Weighted clusters for the spin-1/2 Heisenberg model on a bond-depleted simple cubic lattice, J = (1, 0.3, 0.2)

Spins 1/2 sit on an infinite simple cubic lattice with 1/4 of its bonds removed. Its 3D cell has eight sites (A1, A2, B1 to B6), and B1(0,0,1) is B1 shifted by (0,0,1) cells. Each cell's 18 bonds form three symmetry classes:
class 1, J₁ = 1: A1–B1, A1–B3, A1–B4, A2–B2, A2–B5, A2–B6 (making three-arm stars)
class 2, J₂ = 0.3: B1–B2, B1–B6, B2–B4, B3–B5, B3–B6, B4–B5 (making hexagons)
class 3, J₃ = 0.2: A1–B1(0,0,1), A1–B3(0,−1,0), A1–B4(−1,0,0), A2–B2(0,1,0), A2–B5(0,0,−1), A2–B6(1,0,0) (making three-arm stars)
H = Σ J Sᵢ·Sⱼ counts each bond once, with ħ = 1. Bound the ground-state energy per site, e.

Bounds are rounded outwards (lower ones down, upper ones up). Gaps and percentages come from the printed numbers.

Let c₁, c₂, c₃ be the means of ⟨S·S⟩ over each class. Then e = 0.75 c₁ + 0.225 c₂ + 0.15 c₃. Adding angular momenta shows 3c₁ ≥ −5/4 on a three-arm star (A1, B1, B3, B4), c₁ + 2c₂ ≥ −5/4 on a three-arm star (B1, A1, B2, B6) and 3c₁ + c₃ ≥ −3/2 on a four-arm star (A1, B1, B3, B4, B1(0,0,1)). Multiplying by 0.0625, 0.1125 and 0.15 and summing gives e ≥ −0.4438.

Any state bounds e from above. These repeat a unit along the given cell vectors, perhaps with commuting or disjoint gates on top, so that interval arithmetic can evaluate them on the infinite lattice.
optimized unit | repeated by | e ≤
eight unentangled spins | (1,0,0) (0,1,0) (0,0,1) | −0.2812
eight spins with 18 commuting gates exp(−iθSᶻSᶻ), one a bond, in local axes | (1,0,0) (0,1,0) (0,0,1) | −0.3799
one 16-site cluster | (1,0,0) (0,1,1) (0,1,−1) | −0.3974
one 16-site cluster joined by four 4-site gates | (1,0,0) (0,1,1) (0,1,−1) | −0.3985

For Anderson's cluster bound, spread one cell's total couplings, 6 for c₁, 1.8 for c₂ and 1.2 for c₃, over the matching terms in a cluster, to make an operator W. Averaged over its symmetry copies, ⟨W⟩ = 8e in the ground state, so e ≥ λ/8 for its lowest eigenvalue λ. The weights can be tuned, and other terms added with weights that cancel over equivalent places, since neither changes that average. These are six of 50 clusters tried with tuned weights, each the best trade-off of bound and simplicity in its size range, except V, picked as a weaker contrast:
I, B1 with three of its four neighbours and three further sites: B1, A1, B1(0,0,1), B2, B6, B3, B4
II, a class-1 bond with six of its eight neighbours and one further site: A1, B1, B2, B6, A2, B3, B4, B3(0,−1,0), B4(−1,0,0)
III, A1 with its six neighbours and four further sites: A1, B1, B3, B4, B2, B5, B6, A2, B1(0,0,1), B3(0,−1,0), B4(−1,0,0)
IV, a square with eight of its ten neighbours and one further site: A1, B1, B2, B4, A2(0,−1,0), A2, B3(0,−1,0), B3, B5, B6, A1(0,−1,0), B1(0,0,1), B4(−1,0,0)
V, a class-2 hexagon with seven of its eight neighbours: B1, B2, B4, B5, B3, B6, A1, A1(1,0,0), A1(0,1,0), A1(0,0,−1), A2(−1,0,0), A2(0,−1,0), A2(0,0,1)
VI, a hexagon with eight of its twelve neighbours and two further sites: A1, B1, B2, A2, B5, B3, B4, B6, B4(−1,0,0), B6(1,0,0), A1(1,0,0), A2(−1,0,0), B1(0,0,1), B2(0,1,0), B3(0,−1,0), B5(0,0,−1)

The table has certified lower bounds on e, with the number of free weights in brackets. The gap is from a row's best bound to the best trial state's energy, relative to that energy's magnitude, 0.3985.
cluster | sites | bonds by class | equal weights | tuned weights | added pair terms | added four-site terms | gap | seconds
I | 7 | 3+4+1 | −0.4353 | −0.4321 (2) | −0.4314 (4) | −0.4312 (10) | 8.2% | <0.1
II | 9 | 5+4+2 | −0.4323 | −0.4167 (3) | −0.4140 (8) | −0.4135 (59) | 3.8% | 0.6
III | 11 | 6+6+3 | −0.4144 | −0.4103 (1) | −0.4103 (3) | −0.4103 (19) | 3.0% | 0.4
IV | 13 | 7+6+4 | −0.4474 | −0.4101 (8) | −0.4097 (27) | not run | 2.8% | 3
V | 13 | 3+6+6 | −0.4377 | −0.4278 (1) | −0.4238 (6) | −0.4237 (126) | 6.3% | 17
VI | 16 | 6+6+8 | −0.4115 | −0.4099 (4) | −0.4097 (18) | not run | 2.8% | 24
On IV, tuned weights close 76% of the gap from −0.4474 and added pair terms 0.82%. The 11 sites of III beat the 13 of V by 0.0134.

Number the sites of III from 1 to 11. Each row's terms share its weight evenly.
for | terms | equal weight | mean in a ground state of that W | tuned weight
c₁ | 1–2, 1–3, 1–4 | 3 | −0.385 | 5.3
c₁ | 5–8, 6–8, 7–8 | 3 | −0.412 | 0.7
c₂ | 2–5, 2–7, 3–6, 3–7, 4–5, 4–6 | 1.8 | −0.365 | 1.8
c₃ | 1–9, 1–10, 1–11 | 1.2 | −0.222 | 1.2
Equal weights let c₁ be −0.412 on 5–8 but −0.385 on the equivalent 1–2. Tuning gives these two terms the weights 0.23 and 1.8, and both means become −0.403 in a mixture of the tuned W's lowest states. For total Sᶻ = 1/2, 3/2, 5/2, 7/2, 9/2, W's lowest levels are −3.2824, −3.2824, −3.0205, −2.5412, −1.8424, and no other sector goes below the least of them. With these rounded weights, interval Cholesky factorization proves W ≥ −3.2824, so e ≥ −0.4103.

The best lower bound is the table's entry for IV with added pair terms, whose certificate isn't printed. So −0.4097 ≤ e ≤ −0.3985, which is 0.1173 to 0.1285 below the unentangled state's −0.2812. Quantum Monte Carlo on 1728 sites at temperature 1/40 gives an uncertified −0.4003 ± 0.0001, 84% of the way from the lower bound to the upper.
uncertified mean | optimum of cluster IV | best trial state | difference × coefficient in e
c₁ | −0.4037 | −0.4070 | −0.0025
c₂ | −0.3643 | −0.3535 | 0.0024
c₃ | −0.1665 | −0.0915 | 0.0113
The last column adds up to 0.0112, which is cluster IV's gap.

Retuning cluster IV, without added terms, at other values of J₃ gives these bounds, beside its uncertified means:
J₃ | e ≥ | c₁ | c₂ | c₃
−0.4 | −0.4360 | −0.40 | −0.34 | 0.20
−0.2 | −0.4092 | −0.41 | −0.36 | 0.15
0 | −0.3956 | −0.41 | −0.38 | 0.00
0.4 | −0.4418 | −0.38 | −0.36 | −0.24
0.6 | −0.4821 | −0.36 | −0.36 | −0.29
1 | −0.5773 | −0.32 | −0.37 | −0.34
Used as a trial state at another J₃, the original ground state has energy e + (0.75 c₃)(J₃ − 0.2), which can't be below that row's bound. Since e ≤ −0.3985, J₃ = 0.6 gives c₃ ≥ (−0.4821 + 0.3985)/0.3 ≥ −0.279 and J₃ = 0 gives c₃ ≤ (−0.3956 + 0.3985)/(−0.15) ≤ −0.019.